Lattice gas on the edge-decorated honeycomb lattice, with a hard core, V₂, V₃, V₄, ε_A and ε_B

The infinite edge-decorated honeycomb lattice has sites (2,0), (0,2) of type A and (3,0), (1,1), (0,3) of type B, repeated with periods (2,2) and (−2,4), with metric R² = x² + xy + y². Each site has an occupation n = 0 or 1, and H = Σ V nᵢnⱼ, counting each pair once, with couplings labelled by symmetry class. No two particles may form a pair of class 1. A particle also costs ε_A on type A and ε_B on type B.

class | R² | example | pairs per site
1 | 1 | (2,0) to (1,1), A–B | 6/5
2 | 3 | (3,0) to (1,1), B–B | 6/5
3 | 4 | (2,0) to (0,2), A–A | 3/5
4 | 7 | (0,2) to (3,0), A–B | 12/5

Bound the least energy per site E₀ at each density θ from 0 to close packing, for (V₂, V₃, V₄, ε_A, ε_B) = (4, 3, 2, 3, 0), (5, 2, 2, 0, 0) and (5, 4, 5, 0, 5).

With spatial averages θ = ⟨n⟩ and P = ⟨nᵢnⱼ⟩, the energy per site is E = (6/5)V₂P₂ + (3/5)V₃P₃ + (12/5)V₄P₄ + (2/5)ε_A θ_A + (3/5)ε_B θ_B. An inequality that holds in every state of a small cluster can be averaged over all the cluster's symmetry images. That makes it a linear constraint on these moments in any configuration, periodic or not. Below, a, b, c, … are the values on a cluster's sites, in order, and brackets give the classes of their pairs. Coexisting domains of two structures attain the chord between their points (θ, E). Kanamori's method proves a chord to be E₀ by writing E minus the chord as a sum of nonnegative terms. Overall θ = (2θ_A + 3θ_B)/5.

For (4, 3, 2, 3, 0), E = (6/5)θ_A + (24/5)P₂ + (9/5)P₃ + (24/5)P₄. A search of periodic cells suggests these structures, with moments (θ_A, θ_B, P₂, P₃, P₄):
I: the empty lattice; (0, 0, 0, 0, 0); θ = 0, E = 0
II: particles only where x + 2y ≡ 0 mod 6 (5-site cell); (0, 1/3, 0, 0, 0); θ = 1/5, E = 0
III: particles only where x + y ≡ 1 mod 2 (5-site cell); (0, 2/3, 1/3, 0, 0); θ = 2/5, E = 8/5
IV: vacancies on type A and particles on type B; (0, 1, 1, 0, 0); θ = 3/5, E = 24/5

Chord I–II is exact, as E = (6/5)θ_A + (24/5)P₂ + (9/5)P₃ + (24/5)P₄ ≥ 0.
On the 5-site cluster a (2,−1), b (2,0), c (3,0), d (1,1), e (0,2) [types BABBA; ab, bc, bd, de excluded; ac, ad, cd in class 2; be in 3; ae, ce in 4], the integer N = a+b+c+d+e has ⟨N⟩ = 2θ_A + 3θ_B and ⟨N²⟩ = 2θ_A + 3θ_B + 6P₂ + 2P₃ + 4P₄, so (N−1)(N−2) ≥ 0 gives L₁ = 1 − 2θ_A − 3θ_B + 3P₂ + P₃ + 2P₄ ≥ 0.
Chord II–III is exact, as E − (8θ − 8/5) = (8/5)L₁ + (6/5)θ_A + (1/5)P₃ + (8/5)P₄ ≥ 0.
On the triangle a (2,0), b (3,0), c (0,2) [types ABA; ab excluded; ac in 3; bc in 4], (a+b−c)(a+b−c−1) ≥ 0 gives L₂ = θ_A − P₃ − P₄ ≥ 0.
On a (2,0), b (3,0), c (1,1), d (0,2) [types ABBA; ab, ac, cd excluded; bc in 2; ad in 3; bd in 4], N = a+b+c+d has ⟨N⟩ = 2θ_A + 2θ_B and ⟨N²⟩ = 2θ_A + 2θ_B + 2P₂ + 2P₃ + 2P₄, so (N−1)(N−2) ≥ 0 gives L₃ = 1 − 2θ_A − 2θ_B + P₂ + P₃ + P₄ ≥ 0.
Chord III–IV is exact, as E − (16θ − 24/5) = 3L₂ + (24/5)L₃ + (7/5)θ_A + 3P₄ ≥ 0.
On (2,0), (1,1) [types AB; excluded], L₄ = ⟨(1−a)(1−b)⟩ = 1 − θ_A − θ_B ≥ 0.
Also 3/5 − θ = (2/5)L₄ + (1/5)(1 − θ_B), so IV is close-packed.

So at chemical potential μ the ground state has θ = 1/5 for 0 < μ < 8 and θ = 2/5 for 8 < μ < 16. A linear program at fixed θ also bounds E₀, starting from the range that the one-site moments leave each term alone (Fréchet's inequalities). The table gives its bound at the θ of II, III and IV as larger clusters are admitted, and the worst gap there, relative to |E| = 24/5 of IV.

θ | 1/5 | 2/5 | 3/5 | gap
each term alone (Fréchet) | 0 | 3/10 | 3 | 38%
plus L on ≤ 2 sites | 0 | 3/10 | 24/5 | 27%
plus L on ≤ 3 sites | 0 | 3/10 | 24/5 | 27%
plus L on ≤ 4 sites | 0 | 8/5 | 24/5 | 0
plus L on ≤ 5 sites | 0 | 8/5 | 24/5 | 0

For (5, 2, 2, 0, 0), E = 6P₂ + (6/5)P₃ + (24/5)P₄. The candidates are:
I: θ = 0, E = 0
II: θ = 1/5, E = 0
V: particles on type A and vacancies on type B; (1, 0, 0, 1, 0); θ = 2/5, E = 6/5
IV: θ = 3/5, E = 6

Chord I–II is exact, as E = 6P₂ + (6/5)P₃ + (24/5)P₄ ≥ 0.
Chord II–V is exact, as E − (6θ − 6/5) = (6/5)L₁ + (12/5)P₂ + (12/5)P₄ ≥ 0.
Chord V–IV is exact, as E − (24θ − 42/5) = (24/5)L₂ + 6L₃ + (12/5)L₄ + (18/5)P₄ ≥ 0.
So θ = 1/5 for 0 < μ < 6 and θ = 2/5 for 6 < μ < 24.

For (5, 4, 5, 0, 5), E = 3θ_B + 6P₂ + (12/5)P₃ + 12P₄. The candidates are:
I: θ = 0, E = 0
VI: particles only where x − y ≡ 2 mod 3 (5-site cell); (1/2, 0, 0, 0, 0); θ = 1/5, E = 0
V: θ = 2/5, E = 12/5
IV: θ = 3/5, E = 9

Chord I–VI is exact, as E = 3θ_B + 6P₂ + (12/5)P₃ + 12P₄ ≥ 0.
Chord VI–V is exact, as E − (12θ − 12/5) = (12/5)L₃ + (3/5)θ_B + (18/5)P₂ + (48/5)P₄ ≥ 0.
Chord V–IV is exact, as E − (33θ − 54/5) = (18/5)L₂ + 6L₃ + (24/5)L₄ + (48/5)P₄ ≥ 0.
So θ = 1/5 for 0 < μ < 12 and θ = 2/5 for 12 < μ < 33.

The searches whose results were kept took 0.6 s.